Bounds on BLiH⁷⁺ (line, R = 0.8 bohr) carried over from other molecules

Two electrons move in the continuum around fixed nuclei: B, H and Li lie on a line in that order, with spacing R, where R = 0.8. In atomic units Ĥ = h₁ + h₂ + 1/r₁₂, with h = −∇²/2 − 5/r_B − 1/r_H − 3/r_Li. Energies omit the nuclear repulsion, 3/0.8 + 5/0.8 + 15/1.6 = 19.375. The point group is C∞v, of whose rotations about the z axis only multiples of 45° are used to sort the states. How well do certified results for other charges and sizes bound the energy E of its lowest singlet and triplet, with no new integral?

Bounds are rounded outwards (lower ones down, upper ones up), with L/κ and its weighted sum rounded down and the cost of missing charge up. Percentages come from the printed numbers.

Let another molecule have the certified lower bound L, and fit on some of these centres when enlarged κ times. Scaling gives κT − ΣZ/r + 1/r₁₂ ≥ L/κ with its charges Z, where T is the kinetic energy. From a library of solved molecules of comparable charge and size, a linear program picks some, with weights w that use no more repulsion than Ĥ has (Σw ≤ 1), and leave a share t = 1 − Σwκ ≥ 0 of T. If charges totalling z are missing once w is rounded down, they and tT are bounded like a hydrogenic atom, which costs z²/t for singlets and 5z²/(8t) for triplets. Then E is at least Σ wL/κ less that cost. Each row names a molecule, its charges and the centres that it is put on, and κ is the first two centres' distance here over that in the molecule (rounded up if irrational).

singlets of diatomics | L | κ | Z at B | Z at H | Z at Li | L/κ | w
LiHe³⁺ (3, 2) on B, H | −10.109 | 0.8/1.5 = 8/15 | 3 | 2 | 0 | −18.955 | 0.453
CB⁹⁺ (6, 5) on B, H | −51.191 | 0.8/0.6 = 4/3 | 6 | 5 | 0 | −38.394 | 0.018
CB⁹⁺ (6, 5) on B, Li | −40.480 | 1.6/1.25 = 1.28 | 6 | 0 | 5 | −31.625 | 0.347
ON¹³⁺ (8, 7) on B, Li | −73.250 | 1.6/1 = 1.6 | 8 | 0 | 7 | −45.782 | 0.18
weighted sum |  | 0.99776 | 4.989 | 0.996 | 2.995 | −28.4924 | 0.998

With z = 0.011 + 0.004 + 0.005 and t = 0.00224, E ≥ −28.4924 − 0.1786 = −28.6710.

singlets of up to three centres | L | κ | Z at B | Z at H | Z at Li | L/κ | w
BeHeH⁵⁺ (4, 1, 2) on B, H, Li | −17.724 | 0.8/1 = 0.8 | 4 | 1 | 2 | −22.155 | 0.6
BHe₂⁷⁺ (5, 2, 2) on B, H, Li | −29.731 | 0.8/0.8 = 1 | 5 | 2 | 2 | −29.731 | 0.2
ON¹³⁺ (8, 7) on B, Li | −73.250 | 1.6/1 = 1.6 | 8 | 0 | 7 | −45.782 | 0.2
weighted sum |  | 1 | 5 | 1 | 3 | −28.3956 | 1

No charge is missing, so E ≥ −28.3956. From above, the library's best singlet trial function for this shape, that of BeHeH⁵⁺ (4, 1, 2) on B, H, Li, with κ = 0.8, has T ≤ 13.492, 1/r₁₂ ≤ 2.163 and Σ1/r ≥ 7.302 at B, 2.107 at H and 1.029 at Li, so E ≤ 13.492/0.8² + (2.163 − 5·7.302 − 2.107 − 3·1.029)/0.8 ≤ −28.345.

triplets of diatomics | L | κ | Z at B | Z at H | Z at Li | L/κ | w
Li₂⁴⁺ (3, 3) on B, H | −12.860 | 0.8/1.25 = 0.64 | 3 | 3 | 0 | −20.094 | 1/3
BeLi⁵⁺ (4, 3) on B, Li | −15.518 | 1.6/2 = 0.8 | 4 | 0 | 3 | −19.398 | 11/36
NB¹⁰⁺ (7, 5) on B, Li | −45.865 | 1.6/1.25 = 1.28 | 7 | 0 | 5 | −35.833 | 1/9
OC¹²⁺ (8, 6) on B, Li | −63.101 | 1.6/1 = 1.6 | 8 | 0 | 6 | −39.439 | 2/9
ON¹³⁺ (8, 7) on B, Li | −70.569 | 1.6/1 = 1.6 | 8 | 0 | 7 | −44.106 | 1/36
weighted sum |  | 1 | 5 | 1 | 3 | −26.5960 | 1

No charge is missing, so E ≥ −26.5960.

triplets of up to three centres | L | κ | Z at B | Z at H | Z at Li | L/κ | w
BeHeH⁵⁺ (4, 1, 2) on B, H, Li | −14.797 | 0.8/1 = 0.8 | 4 | 1 | 2 | −18.497 | 0.4
BeLiH⁶⁺ (4, 1, 3) on B, H, Li | −17.615 | 0.8/1 = 0.8 | 4 | 1 | 3 | −22.019 | 0.2
BeLiHe⁷⁺ (4, 2, 3) on B, H, Li | −21.859 | 0.8/0.8 = 1 | 4 | 2 | 3 | −21.859 | 0.2
FB¹²⁺ (9, 5) on B, Li | −66.272 | 1.6/1 = 1.6 | 9 | 0 | 5 | −41.420 | 0.2
weighted sum |  | 1 | 5 | 1 | 3 | −24.4584 | 1

No charge is missing, so E ≥ −24.4584. From above, the library's best triplet trial function for this shape, that of LiHeH⁴⁺ (3, 1, 2) on B, H, Li, with κ = 0.64, has T ≤ 6.461, 1/r₁₂ ≤ 0.475 and Σ1/r ≥ 3.469 at B, 1.868 at H and 2.248 at Li, so E ≤ 6.461/0.64² + (0.475 − 5·3.469 − 1.868 − 3·2.248)/0.64 ≤ −24.041.

Solving this system directly shows the losses. In brackets is each bound's distance from the direct upper bound, relative to the ionization energy (the ion's ground energy, from a separate trial function, less this level's upper bound: −15.656 + 28.364 = 12.708 for ¹Σ⁺, −15.656 + 24.131 = 8.475 for ³Σ⁺):

spin | direct enclosure | direct, without electron repulsion | carried lower bounds | carried upper bound
singlet | [−28.3649682, −28.3648732] | −31.320 (23%) | −28.6710 (2.4%), −28.3956 (0.24%) | −28.345 (0.16%)
triplet | [−24.131719, −24.131590] | −24.894 (9.0%) | −26.5960 (29%), −24.4584 (3.9%) | −24.041 (1.1%)

The carried bounds alone put the triplet at least 3.8866 above the singlet.